Temple and Lehmann bounds for the Hellmann pseudopotential in two dimensions, |m| = 1

In the continuum in two dimensions, H = −½∇² + V(r) in atomic units, with V(r) = −1/r + 0.5e^(−r)/r. Bound the lowest level E with |m| = 1, using N-term polynomials in r times r^(3/2) e^(−0.6r) or in r² times r^(3/2) e^(−0.07r²) as reduced radial functions. Errors are relative to the binding energy.

Bounds are rounded outwards (lower ones down, upper ones up), and Temple's parameter ρ is rounded down. Errors and the gap come from the printed numbers; errors marked "under" are worst cases, rounded up.

Temple's bound, E ≥ ⟨H⟩ − σ²/(ρ − ⟨H⟩) with σ² = ⟨H²⟩ − ⟨H⟩², follows from (H − E)(H − ρ) ≥ 0. It needs a ρ above ⟨H⟩ and no higher than the rest of this sector's spectrum. Interval arithmetic shows V ≥ −0.00066 − 0.995/r. That Coulomb potential, a constant plus ½[−b/r] with b = 1.99, adds ½[−b²/(2n + 3)²] to that constant for n nodes. It therefore has its second level at −0.00066 + ½[−(1.99/5)²] ≈ −0.0799, so take ρ = −0.08. For reference, node counting gives −0.189727061 < E < −0.189727060. The tables give the N-term Ritz upper bound, that state's variance and Temple bound, and Lehmann's lower bound. Brackets give errors from the middle of the node count's interval.

For u = r^(3/2) e^(−0.6r), Hu/u = −0.1/r − 0.18 + 0.5e^(−r)/r. ⟨1/r⟩ = 2/5 = 0.4 and ⟨e^(−r)/r⟩ = 432/6655 ≈ 0.0649136, so ⟨H⟩ ≈ −0.1875432. The square is 0.01/r² + 0.036/r + 0.0324 − 0.1e^(−r)/r² − 0.18e^(−r)/r + 0.25e^(−2r)/r², so ⟨H²⟩ ≈ 0.0024000 + 0.0144000 + 0.0324000 − 0.0071405 − 0.0116844 + 0.0084375 ≈ 0.0388126 and σ² ≈ 0.0036401. Temple subtracts 0.0036401/0.10754 ≈ 0.03385.
With u normalized and ru added, the matrices of 1, H and H² are S ≈ [[1, 3.33333], [3.33333, 13.8889]], H ≈ [[−0.187543, −0.655741], [−0.655741, −2.25286]] and G ≈ [[0.0388126, 0.108769], [0.108769, 0.502863]]. From the unrounded entries, Ritz's equation is λ² + 0.1749686λ − 0.002695308 ≈ 0. Lehmann's bound, the best Temple bound in the span, is the root below ρ of det(G − ρH − λ(H − ρS)), here λ² − 0.6317969λ − 0.1577704 ≈ 0.
N | Ritz | its σ² | its Temple bound | Lehmann
1 | −0.1875 (1.2%) | 0.00364 | −0.222 (17%) | −0.222 (17%)
2 | −0.18921 (0.27%) | 0.00108 | −0.1991 (4.9%) | −0.1917 (1.0%)
3 | −0.189635 (0.049%) | 0.000255 | −0.1920 (1.2%) | −0.19021 (0.25%)
4 | −0.189711 (0.0085%) | 0.0000508 | −0.19018 (0.24%) | −0.189811 (0.044%)
6 | −0.18972676 (0.00016%) | 8.29×10⁻⁷ | −0.1897344 (0.0039%) | −0.1897283 (0.00065%)
8 | −0.1897270579 (under 2×10⁻⁶%) | 3.52×10⁻⁸ | −0.18972738 (0.00017%) | −0.18972722 (0.000084%)
At N = 8 (40 ms), the Ritz state's innermost 1% of probability carries 90% of σ², and its outermost 1% carries 1%. The node count's ρ = −0.074 would take Lehmann's bound to −0.18972721 (0.000079%).

For u = r^(3/2) e^(−0.07r²), Hu/u = −1/r + 0.28 − 0.0098r² + 0.5e^(−r)/r. ⟨1/r⟩ = √14 √π/20 ≈ 0.331596, ⟨r²⟩ = 100/7 ≈ 14.2857 and ⟨e^(−r)/r⟩ ≈ 0.0314092, so ⟨H⟩ ≈ −0.175891. The square is 1/r² − 0.56/r + 0.0784 + 0.0196r − 0.005488r² + 0.00009604r⁴ − e^(−r)/r² + 0.28e^(−r)/r − 0.0098r e^(−r) + 0.25e^(−2r)/r², so ⟨H²⟩ ≈ 0.140000 − 0.185694 + 0.078400 + 0.069635 − 0.078400 + 0.029400 − 0.023754 + 0.008795 − 0.001286 + 0.002060 ≈ 0.039156 and σ² ≈ 0.008218. Temple subtracts 0.008218/0.09589 ≈ 0.08570.
Adding r²u gives S ≈ [[1, 14.2857], [14.2857, 306.122]], H ≈ [[−0.175891, −2.48722], [−2.48722, −34.3306]] and G ≈ [[0.039156, 0.511839], [0.511839, 8.33824]]. From the unrounded entries, Ritz's equation is λ² + 0.167691λ − 0.00144874 ≈ 0. Lehmann's is λ² + 0.0673188λ − 0.0490773 ≈ 0.
N | Ritz | its σ² | its Temple bound | Lehmann
1 | −0.175 (7.8%) | 0.00822 | −0.262 (38%) | −0.262 (38%)
2 | −0.175 (7.8%) | 0.00833 | −0.263 (39%) | −0.258 (36%)
3 | −0.1853 (2.3%) | 0.00569 | −0.240 (26%) | −0.224 (18%)
4 | −0.1857 (2.1%) | 0.00556 | −0.239 (26%) | −0.224 (18%)
6 | −0.1879 (0.96%) | 0.00426 | −0.228 (20%) | −0.213 (12%)
8 | −0.1886 (0.59%) | 0.00344 | −0.221 (16%) | −0.208 (9.6%)
At N = 8 (1.5 s), the Ritz state's innermost 1% of probability carries 71% of σ², and its outermost 1% carries 2%.

With ρ = −0.08, the tables give at best −0.18972722 ≤ E ≤ −0.1897270579, a gap of 0.000085%.